Order of two Bloch levels at K in a hexagonal lattice with space group P6/mmm

A particle in the infinite continuum has H = −∇² + V, with

V = 0.8 C₁
C₁ = [cos x + cos y + cos(x − y)] cos z

The coordinates are the phases bᵢ·r of the cell's reciprocal basis, so ∇² = ∂x² + ∂x∂y + ∂y² + 1.5∂z², with energies in units of ħ²b₁²/2m. Reciprocal vectors G = (h, j, l) have integer entries, and |G|² = h² + hj + j² + 1.5l².

At Bloch vectors ±k, with k = (1/3, 1/3, 0), sector A is even under (x, y, z) → (−x, −x + y, z) and (x, y, −z), and odd under (−y, −x, z). Sector B is even under (x, y, −z), and odd under (−x, −x + y, z) and (x, x − y, z). Bound their lowest levels, E_A and E_B, and Δ = E_B − E_A.

Bounds are rounded outwards (lower ones down, upper ones up), and each term in a sum's upper bound is rounded up. Percentages, and bounds on Δ for this V, come from the printed numbers.

Term by term, V ≥ v = −(0.8×3) = −2.4.

Sector A has symmetrized waves of kinetic energy 1/3, 4/3, 11/6, …, of which four are needed.

function | kinetic energy t | mean square
f₁ = sin(2x/3 − y/3) − sin(x/3 − 2y/3) − sin(x/3 + y/3) | 1/3 | 3/2
f₂ = [sin(2x/3 − y/3) − sin(x/3 − 2y/3) − sin(x/3 + y/3)] cos z | 11/6 | 3/4
f₃ = [sin(4x/3 − 2y/3) − sin(2x/3 − 4y/3) − sin(2x/3 + 2y/3)] cos z | 17/6 | 3/4
f₄ = [sin(5x/3 − 4y/3) + sin(5x/3 − y/3) − sin(4x/3 − 5y/3) − sin(4x/3 + y/3) − sin(x/3 − 5y/3) − sin(x/3 + 4y/3)] cos z | 23/6 | 3/2

C₁f₁ = f₂ − f₃ + (1/2) f₄
Vf₁ = 0.8 f₂ − 0.8 f₃ + 0.4 f₄

So f₁ has energy θ = 1/3, and squared couplings (after normalization) w₂ = 0.8²/2 = 0.32, w₃ = 0.8²/2 = 0.32 and w₄ = 0.4² = 0.16. W = V − v is nonnegative with mean 2.4 in f₁, so Cauchy–Schwarz gives W ≥ |Wf₁⟩⟨Wf₁|/⟨f₁, Wf₁⟩ (Aronszajn). This rank-one term lifts the lowest level of −∇² + v from −31/15 to at least E, for any E between that and the next level, −16/15, at which Σ w/(t + v − E) ≤ 2.4²/(E + 31/15) − 2.4. At E = −1.07 the left side is 0.32/(151/300) + 0.32/(451/300) + 0.16/(751/300) ≤ 0.636 + 0.213 + 0.064 = 0.913 and the right is at least 3.379, so E_A ≥ −1.07. V averages 0 in f₂, so f₁ + u f₂ has energy (1/3 + 0.8 u + (11/12) u²)/(1 + 0.5 u²), and u = −0.47 gives E_A ≤ 0.15.

Sector B starts at t = 1/3, 4/3, 11/6, …, of which five are needed.

function | t | mean square
g₁ = cos(2x/3 − y/3) − cos(x/3 + y/3) | 1/3 | 1
g₂ = cos(2x/3 − y/3) cos z − cos(x/3 + y/3) cos z | 11/6 | 1/2
g₃ = cos(4x/3 − 2y/3) cos z − cos(2x/3 + 2y/3) cos z | 17/6 | 1/2
g₄ = cos(5x/3 − y/3) cos z − cos(4x/3 + y/3) cos z | 23/6 | 1/2
g₅ = cos(5x/3 − 4y/3) cos z − cos(x/3 + 4y/3) cos z | 23/6 | 1/2

C₁g₁ = −(1/2) g₂ − (1/2) g₃ + (1/2) g₄ + (1/2) g₅
Vg₁ = −0.4 g₂ − 0.4 g₃ + 0.4 g₄ + 0.4 g₅

Here θ = 1/3, and w₂ = 0.4²/2 = 0.08, w₃ = 0.4²/2 = 0.08, w₄ = 0.4²/2 = 0.08 and w₅ = 0.4²/2 = 0.08. Now W has mean 2.4, and E = −1.07 lies between −31/15 and −16/15. The sum is 0.08/(151/300) + 0.08/(451/300) + 0.16/(751/300) ≤ 0.159 + 0.054 + 0.064 = 0.277, against 2.4²/(299/300) − 2.4 ≥ 3.379, so E_B ≥ −1.07. V averages 0 in g₂, so g₁ + u g₂ has energy (1/3 − 0.4 u + (11/12) u²)/(1 + 0.5 u²), and u = 0.26 gives E_B ≤ 0.29.

So far −1.22 ≤ Δ ≤ 1.36, which leaves the order open. Now let P project on a sector's n functions of least kinetic energy, listed above or not. Ritz's upper bound ignores the rest. Schur's lower bound keeps the couplings to them, but lowers V to −2.4 among them. Aronszajn's lowers W = V + 2.4 ≥ 0 to WP(PWP)⁻¹PW, and also bounds the second level, which Temple's inequality needs.

sector | n | Ritz (upper) | Schur | Aronszajn | Temple | (upper − best lower)/splitting | time
A | 1 | 0.34 | −1.07 | −1.07 | no bound | 495% | 5 ms
A | 3 | 0.12 | −0.40 | −0.32 | no bound | 154% | 4 ms
A | 7 | −0.057 | −0.092 | −0.088 | −0.202 | 11% | 5 ms
A | 16 | −0.0790 | −0.0806 | −0.0805 | −0.0911 | 0.53% | 6 ms
A | 36 | −0.080233 | −0.080255 | −0.080254 | −0.080548 | 0.0074% | 8 ms
A | 80 | −0.08025172 | −0.08025174 | −0.08025174 | −0.08025194 | 7.0×10⁻⁶% | 20 ms
B | 1 | 0.34 | −1.07 | −1.07 | no bound | 495% | 5 ms
B | 3 | 0.28 | −0.17 | −0.11 | no bound | 137% | 5 ms
B | 7 | 0.25 | 0.12 | 0.13 | 0.01 | 42% | 5 ms
B | 17 | 0.2066 | 0.2035 | 0.2036 | 0.1913 | 1.1% | 6 ms
B | 40 | 0.20480 | 0.20462 | 0.20462 | 0.20306 | 0.063% | 9 ms
B | 88 | 0.20466073 | 0.20466030 | 0.20466030 | 0.20465184 | 0.00015% | 22 ms

Hence 0.28491202 ≤ Δ ≤ 0.28491247, and A is lower. Among all the levels at this k (uncertified), E_A is band 1 and E_B is shared by bands 2 and 3.

First-order perturbation theory gives Δ = 0, missing the splitting. Second order gives 1/3 − 0.32/1.5 − 0.32/2.5 − 0.16/3.5 ≈ −0.0537 for A, which is provably too high, by about 9.3% of |Δ|. For B it gives 1/3 − 0.08/1.5 − 0.08/2.5 − 0.16/3.5 ≈ 0.2023, which is provably too low, by about 0.83% of |Δ|.

With λV in place of V, the two unrounded second-order sums predict Δ ≈ 0.256 λ².

λ | predicted | certified Δ
−1 | 0.256 | [0.284, 0.285]
0.25 | 0.0160 | [0.0162, 0.0163]
0.5 | 0.0640 | [0.0669, 0.0670]
1 | 0.256 | [0.284, 0.285]
2 | 1.02 | [1.05, 1.06]
4 | 4.10 | [2.53, 2.54]